Two strictly correlated electrons in a double dot

In the continuous plane, the density ρ is a sum of normalized Gaussians ∝ exp(−a|r − R|²) with centres R on the z axis: weight 1.5 with a = 1 at z = 0 and weight 0.5 with a = 2 at z = 2.5. At distance d the two electrons repel with 1/d. V is the least mean repulsion of any plan, a joint distribution of their positions with density ρ.

Bounds on V are rounded outwards (lower ones down, upper ones up). Percentages come from the printed numbers.

Let s be the distance from the z axis. Each electron has ⟨z⟩ = 0.625, a variance of 1.61 in z, and ⟨s²⟩ = 0.438. The mean d² is at most 4(1.61 + 0.438), which would need a fixed centre of mass. As 1/d is falling and convex in d², V ≥ 0.349, which misses by 15% of V (in percentages, the best upper bound below stands for V). Independent electrons would repel by 0.979 (uncertified).

Putting them on opposite sides of the axis keeps ρ and maximizes d² = (z − z′)² + (s + s′)², which leaves a transport problem in the half-plane of (z, s). On a mesh, a plan that pairs cells gives an upper bound. A bilinear Kantorovich potential with u(r) + u(r′) ≤ 1/d everywhere gives V ≥ ∫ρu. Both allow for the curvature of 1/d, at most 2/d³, inside the cells, and for the density beyond the mesh.
cells | V ≥ | V ≤ | gap/V | time
18×6 | 0.369 | 0.417 | 12% | 0.3 s
30×10 | 0.4016 | 0.4118 | 2.5% | 0.5 s
48×16 | 0.4073 | 0.4104 | 0.76% | 3 s
72×24 | 0.40875 | 0.40992 | 0.29% | 29 s
108×36 | 0.40923 | 0.40972 | 0.12% | 300 s

Moving the dots, with their shapes fixed (72×24 cells):
centres | V ≥ | V ≤
0, 0.625 | 0.5828 | 0.5852
0, 1.25 | 0.5180 | 0.5199
0, 3.75 | 0.3523 | 0.3535

The rest is uncertified, from the finest mesh. For an electron at a given z, the table has the density per unit length, the mean number to its left, its partner's mean position and distance, u on and off the axis, and half the Hartree potential on the axis, which an independent partner would give. Only the potentials' slopes are comparable.
z | per length | number to the left | partner's z | distance | u, s = 0 | u, s = 0.5 | ½v_H
−1 | 0.31 | 0.12 | 0.9 | 2.1 | 0.204 | 0.183 | 0.93
−0.5 | 0.66 | 0.36 | 1.6 | 2.5 | 0.285 | 0.272 | 1.26
0 | 0.85 | 0.75 | 1.8 | 2.6 | 0.349 | 0.335 | 1.43
0.5 | 0.66 | 1.14 | −0.9 | 2.3 | 0.397 | 0.345 | 1.31
1 | 0.32 | 1.38 | −0.7 | 2.1 | 0.293 | 0.261 | 1.04
1.5 | 0.14 | 1.49 | −0.6 | 2.4 | 0.192 | 0.172 | 0.87
2 | 0.26 | 1.58 | −0.5 | 2.6 | 0.112 | 0.099 | 0.91
2.5 | 0.40 | 1.75 | −0.2 | 2.8 | 0.045 | 0.035 | 0.94
3 | 0.24 | 1.92 | 0.2 | 2.9 | −0.017 | −0.025 | 0.75

The plan has a correlation coefficient of −0.47 along the axis and −0.78 across it. Its mean d² is 6.304, against the limit of 8.19, and d has mean 2.488 and spread 0.34. With 1.45 electrons below z = 1.25, both lie on one side of it with probability 0.45; the least possible is 0.45, and independence gives 0.60.